A lower bound from overlapping impurity models for a Möbius ladder with 5 rungs in the attractive Hubbard model

The 10 sites have one orbital each, and the 15 bonds are 1–2–…–10, 1–6, 1–10, 2–7, 3–8, 4–9 and 5–10. The Hamiltonian is H = −t Σ hᵢⱼ + U Σ nᵢ↑nᵢ↓, where hᵢⱼ = Σσ (c†ᵢσ cⱼσ + h.c.) hops along a bond. Here t = 1 and U = −3, so energies are in units of t.

We bound E₀, the lowest energy of this finite lattice model with eight electrons, by writing H as small impurity models plus free electrons.

Bounds are rounded outwards (lower ones down, upper ones up, after a tiny safety margin that can shift even round values). Gaps and their percentages come from the printed numbers.

The one-electron levels are ±3, ±1.618 (twice) and ±0.618 (twice), so eight free electrons leave an open shell, with two in the two orbitals at −0.618. The best determinant found gives −18.897 and a Lanczos vector of spin 0 over 44,100 determinants gives E₀ ≤ −20.187. The difference, 1.290, serves as the correlation energy.

Let P be the spin-summed density matrix of free electrons at a temperature τ. For τ = 0.7, the best of seven tried for single sites, the chemical potential is −0.59 and the occupations, each rounded from its full value, are 1.94, 1.62 (×2), 1.02 (×2), 0.30 (×2), 0.08 (×2) and 0.01. In P, site i is tied to just one other orbital, its bath fᵢ ∝ Σ Pᵢⱼcⱼ over j ≠ i. Since −3n↑n↓ = −1.5(n − 1)² − 1.5(n − 1), we take from H, for each site, the two-orbital piece −1.5(nᵢ − 1)² − vΣσ(c†ᵢσfᵢσ + h.c.) + a(nᵢ − 1) + b(Σσ f†ᵢσfᵢσ − 1), with fᵢ normalized. What remains has no interaction, and the lowest energies of all the parts add up to a lower bound, although the fᵢ overlap. A piece's lowest energy is taken over all electron numbers. Below, fᵢ is row i of 100P, rounded and without its smallest entries, for the first of the equivalent sites; v, a and b are tuned; and the slack is the piece's mean in the symmetry-averaged trial state less its bound.

sites | fᵢ ∝ | v | a | b | energy ≥ | slack
1, 2, 3, 4, 5, 6, 7, 8, 9, 10 | 40c₂ + 40c₁₀ + 36c₆ − 10c₄ − 10c₈ + 9c₅ + 9c₇ | 0.56 | 0.34 | 0.27 | −2.1101 | 0.122

The 10 pieces add up to at least −21.101. H's one-body matrix less theirs has eigenvalues e = −2.230, −1.011 (twice), −0.654 (twice), −0.653 (twice), −0.151 (twice) and 1.068, and the remainder is Σ e(n − 1) over those orbitals, plus (U/2)(8 − 10) = 3. With 8 electrons Σ e(n − 1) is at least −3.713, so E₀ ≥ 3 − 3.713 − 21.101 = −21.814. The 10 pieces' slacks add up to 1.220, which is 75% of the 1.627 between this and the upper bound.

With P unrounded, τ sets how far the baths reach. A piece can also be a bond with its baths (orthogonalized to it and each other), any one-body terms and tuned shares of U. Each bound is found and verified in about 0.04 s for sites and 0.2 s for bonds, and gaps are shares of the correlation energy.

τ | neighbours' share of Σ Pᵢⱼ², i ≠ j | E₀ ≥ from 10 sites | gap | E₀ ≥ from 15 bonds | gap
0.1 | 83% | −21.868 | 130% | −20.786 | 46%
0.2 | 83% | −21.870 | 130% | −20.783 | 46%
0.3 | 85% | −21.857 | 129% | −20.773 | 45%
0.5 | 89% | −21.783 | 124% | −20.746 | 43%
0.7 | 93% | −21.750 | 121% | −20.730 | 42%
1 | 96% | −21.798 | 125% | −20.731 | 42%
2 | 99% | −22.008 | 141% | −20.819 | 49%

At τ = 0.7, the 30 connected triples with their baths (up to six orbitals, 6.0 s) give E₀ ≥ −20.580, a gap of 30%. Without baths, the bounds and gaps are −25.709 (428%) for sites, −24.479 (333%) for bonds, −23.117 (227%) for triples and −21.950 (137%) for connected sets of four. At best, −20.580 ≤ E₀ ≤ −20.187. At other U, the best of those temperatures give:

U | best determinant | E₀ ≤ | τ | E₀ ≥ from sites | gap | τ | E₀ ≥ from bonds | gap
−0.5 | −14.535 | −14.596 | 0.5 | −15.000 | 662% | 0.2 | −14.623 | 44%
−1 | −15.366 | −15.562 | 0.5 | −16.290 | 371% | 0.3 | −15.656 | 48%
−2 | −17.047 | −17.723 | 0.5 | −18.895 | 173% | 0.5 | −18.033 | 46%
−4 | −21.433 | −22.944 | 1 | −24.780 | 122% | 1 | −23.640 | 46%
−8 | −34.914 | −36.100 | 2 | −37.937 | 155% | 2 | −36.725 | 53%